Weighted clusters for the transverse-field Ising antiferromagnet on the Union Jack lattice, J = (1, 1), h = 2

Spins 1/2 with Pauli matrices X, Y, Z sit on the infinite Union Jack lattice (the dual of the tiling 4.8²). Its 2D cell has two sites (A, B), and A(1,0) is A shifted by (1,0) cells. Each cell's six bonds form two symmetry classes:
class 1, J₁ = 1: A–A(1,0), A–A(0,1) (making a connected net)
class 2, J₂ = 1: A–B, A–B(1,0), A–B(0,−1), A–B(1,−1) (making a connected net)
H = Σ J ZᵢZⱼ − h Σ Xᵢ counts each bond once, with h = 2. Bound the ground-state energy per site, e.

Bounds are rounded outwards (lower ones down, upper ones up). Unless stated otherwise, gaps and percentages come from the printed numbers.

Let z₁, z₂ be the means of ⟨ZZ⟩ over each class and x(A), x(B) those of ⟨X⟩ over each letter's sites. Then e = z₁ + 2z₂ − x(A) − x(B). A site's X term anticommutes with its half of its bonds, of norm 4 at an A site and 2 at a B site. Their squares add, so e ≥ −(1/2)√(2² + 4²) − (1/2)√(2² + 2²) ≥ −3.6503.

Any state bounds e from above. These repeat a unit along the given cell vectors, perhaps with commuting or disjoint gates on top, so that interval arithmetic can evaluate them on the infinite lattice.
optimized unit | repeated by | e ≤
four unentangled spins | (1,1) (1,−1) | −2.25 + 10⁻⁶
four spins with 12 commuting gates exp(−iθSᶻSᶻ), one a bond, in local axes | (1,1) (1,−1) | −2.3036
one 16-site cluster | (2,2) (2,−2) | −2.2920
one 16-site cluster joined by three 4-site gates | (2,2) (2,−2) | −2.3115

For Anderson's cluster bound, spread one cell's total couplings, 2 for z₁, 4 for z₂, −2 for x(A) and −2 for x(B), over the matching terms in a cluster, to make an operator W. Averaged over its symmetry copies, ⟨W⟩ = 2e in the ground state, so e ≥ λ/2 for its lowest eigenvalue λ. The weights can be tuned, and other terms added with weights that cancel over equivalent places, since neither changes that average. These are six of 50 clusters tried with tuned weights, each the best trade-off of bound and simplicity in its size range, except IV, picked as a weaker contrast:
I, B with its four neighbours: B, A, A(−1,0), A(0,1), A(−1,1)
II, B with its four neighbours and two further sites: B, A(−1,1), A, A(−1,0), A(0,1), B(−1,0), B(0,1)
III, A with its eight neighbours: A, B, B(1,0), B(0,−1), B(1,−1), A(1,0), A(−1,0), A(0,1), A(0,−1)
IV, B with its four neighbours and four further sites: B, A, A(−1,0), A(0,1), A(−1,1), B(1,0), B(−1,0), B(0,1), B(0,−1)
V, a class-2 bond with its eight neighbours and one further site: A, B, A(−1,1), B(1,−1), A(1,−1), A(−1,0), A(0,1), A(1,0), A(0,−1), B(1,0), B(0,−1)
VI, A with its eight neighbours and four further sites: A, B, B(1,0), B(0,−1), B(1,−1), A(1,0), A(−1,0), A(0,1), A(0,−1), A(1,1), A(1,−1), A(−1,1), A(−1,−1)

The table has certified lower bounds on e, with the number of free weights in brackets. The gap is from a row's best bound to the best trial state's energy, relative to that energy's magnitude, 2.3115.
cluster | sites | bonds by class | equal weights | tuned weights | added pair terms | added three-site terms | gap | seconds
I | 5 | 4+4 | −2.4335 | none free | none free | none free | 5.3% | <0.1
II | 7 | 4+8 | −2.4522 | −2.4006 (8) | −2.3878 (24) | −2.3875 (91) | 3.3% | 1
III | 9 | 4+12 | −2.4990 | −2.3789 (2) | −2.3777 (4) | −2.3768 (11) | 2.8% | 0.7
IV | 9 | 4+12 | −2.4197 | −2.3921 (2) | −2.3866 (4) | −2.3852 (11) | 3.2% | 0.8
V | 11 | 8+14 | −2.4212 | −2.3558 (8) | −2.3381 (33) | −2.3333 (178)* | 0.94% | 46
VI | 13 | 12+16 | −2.3803 | −2.3481 (5) | −2.3295 (20) | not run | 0.78% | 10
A * marks a search that stopped early. On VI, tuned weights close 47% of the gap from −2.3803 and added pair terms 27%.

Number the sites of V from 1 to 11. Each row's terms share its weight evenly.
for | terms | equal weight | mean in a ground state of that W | tuned weight
z₁ | 1–6, 1–7, 1–8, 1–9 | 1 | −0.412 | 1.72
z₁ | 3–6, 3–7, 5–8, 5–9 | 1 | −0.485 | 0.28
z₂ | 1–2, 1–4 | 4/7 | −0.151 | 1.05
z₂ | 1–10, 1–11 | 4/7 | 0.050 | 0.6
z₂ | 2–3, 4–5 | 4/7 | −0.091 | 0.45
z₂ | 2–6, 2–7, 4–8, 4–9 | 8/7 | −0.142 | 1.38
z₂ | 6–11, 7–10, 8–10, 9–11 | 8/7 | −0.344 | 0.52
x(A) | 1 | −2/7 | 0.707 | −1.14
x(A) | 3, 5 | −4/7 | 0.766 | −0.06
x(A) | 6, 7, 8, 9 | −8/7 | 0.721 | −0.8
x(B) | 2, 4 | −1 | 0.926 | −1.82
x(B) | 10, 11 | −1 | 0.890 | −0.18
Equal weights let z₂ be −0.344 on 6–11 but 0.050 on the equivalent 1–10. Tuning gives these two terms the weights 0.13 and 0.30, and both means become −0.122 in a mixture of the tuned W's lowest states. With these rounded weights, interval Cholesky factorization proves W ≥ −4.7117, so e ≥ −2.3559. The table's −2.3558 comes from a separate certificate, with the weights tuned to seven decimals.

That optimum still tells apart operators that the lattice makes equivalent. Added terms equalize the sets (a), (b) and (c) in turn, each the best of up to four tried, using eight of the 25 further free weights.
set | added terms | mean just before its turn | weight
(a) | Y₁Y₅, Y₁Y₃ | −0.030 | 0.17
(a) | Y₆Y₇, Y₈Y₉ | −0.149 | −0.12
(a) | Y₆Y₉, Y₇Y₈ | −0.086 | −0.05
(b) | Y₄Y₆, Y₄Y₇, Y₂Y₈, Y₂Y₉ | −0.021 | 0
(b) | Y₃Y₁₀, Y₃Y₁₁, Y₅Y₁₀, Y₅Y₁₁ | 0.061 | 0.03
(b) | Y₆Y₁₀, Y₇Y₁₁, Y₈Y₁₁, Y₉Y₁₀ | −0.036 | −0.03
(c) | Y₁Y₂, Y₁Y₄ | 0.132 | −0.22
(c) | Y₁Y₁₀, Y₁Y₁₁ | 0.134 | −0.17
(c) | Y₂Y₃, Y₄Y₅ | 0.147 | 0.17
(c) | Y₂Y₆, Y₂Y₇, Y₄Y₈, Y₄Y₉ | 0.162 | 0.25
(c) | Y₆Y₁₁, Y₇Y₁₀, Y₈Y₁₀, Y₉Y₁₁ | 0.152 | −0.03
The twelve earlier weights are now 1.64, 0.36, 0.87, 0.44, 0.76, 1.57, 0.36, −1.11, −0.09, −0.8, −1.92, −0.08. With this rounding, W ≥ −4.6933, so e ≥ −2.3467, a gain of 0.0092. With unrounded weights, the three steps bring 52.5%, 20.3% and 27.2% of the gain. The table's −2.3381 comes from a separate certificate, with all 33 free weights tuned to seven decimals.

The best lower bound is the table's entry for VI with added pair terms, whose certificate isn't printed. So −2.3295 ≤ e ≤ −2.3115, which is 0.0615 to 0.0795 below the unentangled state's −2.25. Diagonalizing 16 sites with periods (2,2) (2,−2) gives an uncertified −2.3319, which the lower bound rules out for the infinite lattice.
uncertified mean | optimum of cluster VI | best trial state | difference × coefficient in e
z₁ | −0.4782 | −0.5581 | −0.0799
z₂ | −0.0980 | −0.0780 | 0.0400
x(A) | 0.6975 | 0.6284 | 0.0691
x(B) | 0.9578 | 0.9690 | −0.0112
The last column adds up to 0.0180, which is cluster VI's gap.

Retuning cluster V, without added terms, at other values of h gives these bounds, beside its uncertified means:
h | e ≥ | z₁ | z₂ | x(A) | x(B)
0.5 | −1.2795 | −0.89 | −0.05 | 0.24 | 0.95
1 | −1.5974 | −0.77 | −0.07 | 0.41 | 0.94
1.5 | −1.9559 | −0.61 | −0.10 | 0.58 | 0.94
2.5 | −2.7884 | −0.32 | −0.12 | 0.83 | 0.95
3 | −3.2418 | −0.24 | −0.12 | 0.88 | 0.96
4 | −4.1827 | −0.16 | −0.10 | 0.94 | 0.97
Used as a trial state at another h, the original ground state has energy e + (−0.5 x(A) − 0.5 x(B))(h − 2), which can't be below that row's bound. Since e ≤ −2.3115, h = 3 gives 0.5 x(A) + 0.5 x(B) ≤ (−3.2418 + 2.3115)/(−1) ≤ 0.931 and h = 1 gives 0.5 x(A) + 0.5 x(B) ≥ (−1.5974 + 2.3115)/1 ≥ 0.714.